Gap of an XYZ ferromagnet at its factorizing field on the centred square lattice

Spins ½ sit on the centred square lattice (each corner site has 4 axial bonds and 4 diagonal bonds; each centre site has 4 diagonal bonds). H sums a term h over the bonds: P + 2Q, where P projects on 3|↑↑⟩ − 5|↓↓⟩ and Q on the singlet. Bound the least nonzero level Δ in the limit of large tori.

All bounds are rounded outwards (lower ones down, upper ones up). The percentage width comes from the printed bounds.

In Pauli matrices, h = 3/4 − (49/68)XX′ − (19/68)YY′ − (1/4)ZZ′ − (2/17)(Z + Z′). The two uniform products of |↑⟩ ± (√15/5)|↓⟩ have zero energy, and overlap by 1/4 per site.

Upper bounds. Call one ground state's spin 0 and the orthogonal spin 1. Then h gives 01 the energy 49/34 and 11 the energy 2/17, with amplitude −19/34 for 01 ↔ 10 and −√15/17 for 01 ↔ 11. Waves of a few flips become orthogonal to both ground states on large tori. One flip spread evenly over all sites costs 6 × 15/17 = 90/17. The normalized uniform waves of one flip on corner sites, one flip on centre sites, two on axial bonds and two on diagonal bonds have the matrix [[158/17,−38/17,−2√30/17,−2√15/17], [−38/17,98/17,0,−2√15/17], [−2√30/17,0,345/17,−19√2/17], [−2√15/17,−2√15/17,−19√2/17,228/17]], whose lowest level gives Δ ≤ 4.630. The best one-flip Bloch wave found gives Δ ≤ 4.682. Bloch waves of all configurations within 1, 2, 3 moves of one flip (8, 50, 323 per cell, 0.1 s) give 4.630, 4.624, 4.623, and 99.1% of the best one's weight is on single flips. Allowing up to 4 moves gains nothing in the first 4 digits.

Lower bounds come from H² ≥ γH. In H², products of disjoint bonds are ≥ 0, and adjacent ones obey {h,h′} ≥ −c(h + h′), with c set by the worse parity sector of three spins:
on ↓↑↑, ↑↓↑, ↑↑↓, ↓↓↓: h + h′ = [[43,−34,0,−15], [−34,68,−34,0], [0,−34,43,−15], [−15,0,−15,50]]/34, {h,h′} = [[612,−1462,1381,−885], [−1462,2312,−1462,1020], [1381,−1462,612,−885], [−885,1020,−885,1250]]/1156, c = 0.5260 ≤ 0.526
Also h ≤ h² ≤ 2h. So the weakest bonds, the axial ones, are left with γ = 1 − 14 × 0.526 ≈ −6.4, which proves nothing.

Knabe's argument squares the star of bonds at each site, which counts each adjacent pair once and each h² twice. The star of 8 at corner sites has gap ≥ 1.181 and the star of 4 at centre sites has gap ≥ 1.057 (a root of 1156x⁴ − 16796x³ + 80609x² − 142264x + 78720). Then the weakest bonds, the diagonal ones, are left with γ = 1.181 + 1.057 − 2, and Δ ≥ 0.238.
The triangles of bonds have gap 26/17. Square each instead, correct the count of h², and pay c for the adjacent pairs left over. Then the weakest bonds, the axial ones, are left with γ = 2 × 26/17 − 2 − 10 × 0.526 ≈ −4.2, which proves nothing.

A semidefinite program instead splits H² − γH, sharing out its nearby products and each P and Q among clusters so that every cluster's operator is ≥ 0:
clusters added | shapes so far | unknown weights | Δ ≥ | seconds
three connected sites | 7 | 18 | 0.196 | 0.06
a site with its neighbours and all their mutual bonds | 9 | 54 | 4.550 | 5
loops of 3 and 4 sites | 10 | 58 | 4.550 | 5
all connected sets of 4 | 31 | 245 | 4.550 | 6
all connected sets of 5 | 123 | 1630 | 4.580 | 17
two loops with a common bond, up to 7 sites | 124 | 1644 | 4.585 | 19
Without the products of disjoint bonds, the last row would give 2.57.

So 4.585 ≤ Δ ≤ 4.623, a width of 0.82% of the upper bound.